Partition function of an Ising ferromagnet on a Möbius ladder of 9 rungs

Spins σ = ±1 on sites a to r have H = −ΣJσσ′ over 27 bonds.
J = 1: ab, aj, ar, bc, bk, cd, cl, de, dm, ef, en, fg, fo, gh, gp, hi, hq, ij, ir, jk, kl, lm, mn, no, op, pq, qr
Bound ln Z at kT = 2.

Bounds are rounded outwards (lower ones down, upper ones up), and the gaps between them come from the printed numbers.

As a trial state, keep only the tree aj, bk, cl, dm, ef, en, fg, fo, gh, gp, hi, hq, ij, ir, jk, kl, lm. Correlations multiply along it, with t = tanh(1/2) = 0.4621, so the other bonds' J⟨σσ⟩ are: ab via jk, t³; ar via ji, t³; bc via kl, t³; cd via lm, t³; de via mlkjihgf, t⁹; mn via lkjihgfe, t⁹; no via ef, t³; op via fg, t³; pq via gh, t³; qr via hi, t³. Gibbs–Bogoliubov adds (8t³ + 2t⁹)/T to 18 ln 2 + 17 ln cosh(1/2), so ln Z ≥ 14.914. Retuning the tree's correlations gives 15.282, with ir moving most, to 0.77.

If a random tree contains each bond with probability ρ, then H is the mean of tree models with couplings J/ρ, and convexity bounds ln Z from above. With the two trees
ab, aj, ar, bk, cl, de, ef, fg, fo, gh, hq, ir, kl, mn, no, op, qr
ab, ar, bc, cd, de, dm, en, fg, gh, gp, hi, ij, ir, jk, lm, no, pq
equally likely, ln Z ≤ 18 ln 2 + 7 ln cosh(1/2) + 10 ln cosh(1) ≤ 17.656. Over all 632,043 spanning trees, ρ is the effective resistance: 265/459 on aj, bk, cl, dm, en, fo, gp, hq, ir; 301/459 on ab, ar, bc, cd, de, ef, fg, gh, hi, ij, jk, kl, lm, mn, no, op, pq, qr. That gives 17.364.

Any n sites can hold Σρ ≤ n − 1, and within that limit the best ρ evens out |J|/ρ. The densest part is the whole graph, with Σ|J| = 27 for 17 tree bonds. So ln Z ≤ 18 ln 2 + 17 ln cosh(27/34) ≤ 17.354, whatever the signs.

Splitting Z by the relative signs of some spins merges them into one, which feels the sum of their fields. Each line bounds one branch's ln Z with its own best ρ, after any constant ΣJσσ′/T among the merged spins.
a = i: field b + h + 2j + 2r; 17 ln 2 + 2 ln cosh(1) + 14 ln cosh(23/28) ≤ 16.923
a = −i: field b − h; 17 ln 2 + 14 ln cosh(3/4) + 2 ln cosh(1/2) ≤ 15.640
a = i = k: field 2b + h + 3j + l + 2r; 16 ln 2 + ln cosh(3/2) + 2 ln cosh(1) + 12 ln cosh(5/6) ≤ 16.572
a = i = −k: field h + j − l + 2r; 16 ln 2 + ln cosh(1) + 12 ln cosh(19/24) + 2 ln cosh(1/2) ≤ 15.188
a = −i = k: field 2b − h + j + l; 16 ln 2 + ln cosh(1) + 12 ln cosh(19/24) + 2 ln cosh(1/2) ≤ 15.188
a = −i = −k: field −h − j − l; 16 ln 2 + 12 ln cosh(3/4) + 3 ln cosh(1/2) ≤ 14.550
a = i = k = c: field 3b + d + h + 3j + 2l + 2r; 15 ln 2 + 2 ln cosh(3/2) + 2 ln cosh(1) + 10 ln cosh(17/20) ≤ 16.2221
a = i = k = −c: field b − d + h + 3j + 2r; 15 ln 2 + ln cosh(3/2) + ln cosh(1) + 10 ln cosh(4/5) + 2 ln cosh(1/2) ≤ 14.8342
a = i = −k = c: field b + d + h + j + 2r; 15 ln 2 + ln cosh(1) + 10 ln cosh(4/5) + 3 ln cosh(1/2) ≤ 14.0989
a = i = −k = −c: field −b − d + h + j − 2l + 2r; 15 ln 2 + 2 ln cosh(1) + 10 ln cosh(17/20) + 2 ln cosh(1/2) ≤ 14.7514
a = −i = k = c: field 3b + d − h + j + 2l; 15 ln 2 + ln cosh(3/2) + ln cosh(1) + 10 ln cosh(4/5) + 2 ln cosh(1/2) ≤ 14.8342
a = −i = k = −c: field b − d − h + j; 15 ln 2 + 10 ln cosh(3/4) + 4 ln cosh(1/2) ≤ 13.4604
a = −i = −k = c: field b + d − h − j; 15 ln 2 + 10 ln cosh(3/4) + 4 ln cosh(1/2) ≤ 13.4604
a = −i = −k = −c: field −b − d − h − j − 2l; 15 ln 2 + ln cosh(1) + 10 ln cosh(4/5) + 3 ln cosh(1/2) ≤ 14.0989
The table sums Z over these branches and those of further splits, giving each its own retuned tree for the lower bound. The spins are picked greedily for the upper bound, in an untimed search. Gaps are relative to ln Z − 18 ln 2, which by enumeration is 3.736.
spins merged | ln Z ≥ | ln Z ≤ | gap | time
ai | 15.457 | 17.168 | 46% | 0.2 s
aik | 15.595 | 17.063 | 39% | 0.4 s
aikc | 15.705 | 16.962 | 34% | 0.5 s
aikcm | 15.825 | 16.863 | 28% | 1 s
aikcme | 15.943 | 16.767 | 22% | 2 s
aikcmeg | 16.101 | 16.526 | 11% | 3 s
aikcmego | 16.175 | 16.345 | 4.6% | 3 s

Of nine rings of 4 bonds, none is frustrated. Enumeration gives the levels −27 (×2), −21 (×36), −19 (×108), −17 (×288), … and ln Z = 16.213. Bethe's choice ρ = 1 gives 15.720, which the bounds already show to be too low. At other temperatures, without branching, ln Z is bounded as follows.
T | tree ≥ | exact | reweighted ≤
8 | 12.61 | 12.69 | 12.81
4 | 13.03 | 13.35 | 13.79
1 | 27.71 | 27.76 | 28.39
1/2 | 54.69 | 54.69 | 54.73